Squares of differential operators for a quartic dispersion

(a) On the line, with p = −i d/dx, let H = p⁴ + 4x⁴ − (1/2)x². Enclose E₀, the infimum of ⟨H⟩.
(b) As in (a), with H = p⁴ + 4x⁴ − 2x².

Bounds are rounded outwards (lower ones down, upper ones up). Gaps and percentages come from the rounded numbers as printed.

(a) H is real, so take ψ real. Products are reduced by parts: ∫fψψ′ = −½∫f′ψ², ∫fψ′ψ″ = −½∫f′ψ′² and ∫fψψ″ = ∫(½f″ψ² − fψ′²).

The squares
  ‖ψ″ + (2/3)ψ‖² = ⟨p⁴ − (4/3)p² + 4/9⟩
  4‖x²ψ − (1/3)ψ‖² = ⟨4x⁴ − (8/3)x² + 4/9⟩
  (4/3)‖ψ′ + (5/4)xψ‖² = ⟨(4/3)p² + (25/12)x² − 5/3⟩
  (1/12)‖xψ‖² = ⟨(1/12)x²⟩
add up to ⟨H − 7/9⟩, so E₀ ≥ 7/9 > 0.777.

Mixing xψ′ into the squares does better:
  ‖ψ″ + 2x²ψ + 2xψ′ + ψ‖² = ⟨p⁴ − 4p² + 4x⁴ − 8x² + 3⟩
  4‖ψ′ + (27/20)xψ‖² = ⟨4p² + (729/100)x² − 27/5⟩
  (21/100)‖xψ‖² = ⟨(21/100)x²⟩
These add up to ⟨H − 12/5⟩, so E₀ ≥ 12/5 = 2.4.

The state e^(−3x²/4) has ⟨p⁴⟩ = 27/16, ⟨x⁴⟩ = 1/3 and ⟨x²⟩ = 1/3, so E₀ ≤ 27/16 + 4/3 − 1/6 = 137/48 < 2.855.

The state (1 + x²/2)e^(−x²) has ⟨p⁴⟩ = 105/83, ⟨x⁴⟩ = 537/1328 and ⟨x²⟩ = 127/332, so E₀ ≤ 105/83 + 537/332 − 127/664 = 1787/664 < 2.692.

So 2.400 ≤ E₀ ≤ 2.692, a gap of 11% of the height above the least value of H's Weyl symbol (2.63). Numerically (uncertified) E₀ ≈ 2.6126. On the same scale the lower bounds 0.777 and 2.400 miss it by 70% and 8.1%, and the upper bounds 2.855 and 2.692 by 9.2% and 3.0%.

(b) The squares
  ‖ψ″ + (1/2)ψ‖² = ⟨p⁴ − p² + 1/4⟩
  4‖x²ψ − (3/8)ψ‖² = ⟨4x⁴ − 3x² + 9/16⟩
  ‖ψ′ + xψ‖² = ⟨p² + x² − 1⟩
add up to ⟨H − 3/16⟩, so E₀ ≥ 3/16 > 0.187.

Mixing xψ′ into the squares does better:
  ‖ψ″ + 2x²ψ + 2xψ′ + (7/8)ψ‖² = ⟨p⁴ − (15/4)p² + 4x⁴ − (17/2)x² + 193/64⟩
  (15/4)‖ψ′ + (13/10)xψ‖² = ⟨(15/4)p² + (507/80)x² − 39/8⟩
  (13/80)‖xψ‖² = ⟨(13/80)x²⟩
These add up to ⟨H − 119/64⟩, so E₀ ≥ 119/64 > 1.859.

The state e^(−3x²/4) has ⟨p⁴⟩ = 27/16, ⟨x⁴⟩ = 1/3 and ⟨x²⟩ = 1/3, so E₀ ≤ 27/16 + 4/3 − 2/3 = 113/48 < 2.355.

The state (1 + x²/2)e^(−x²) has ⟨p⁴⟩ = 105/83, ⟨x⁴⟩ = 537/1328 and ⟨x²⟩ = 127/332, so E₀ ≤ 105/83 + 537/332 − 127/166 = 703/332 < 2.118.

So 1.859 ≤ E₀ ≤ 2.118, a gap of 11% of the height above the least value of H's Weyl symbol (2.30). Numerically (uncertified) E₀ ≈ 2.0499. On the same scale the lower bounds 0.187 and 1.859 miss it by 81% and 8.3%, and the upper bounds 2.355 and 2.118 by 13% and 3.0%.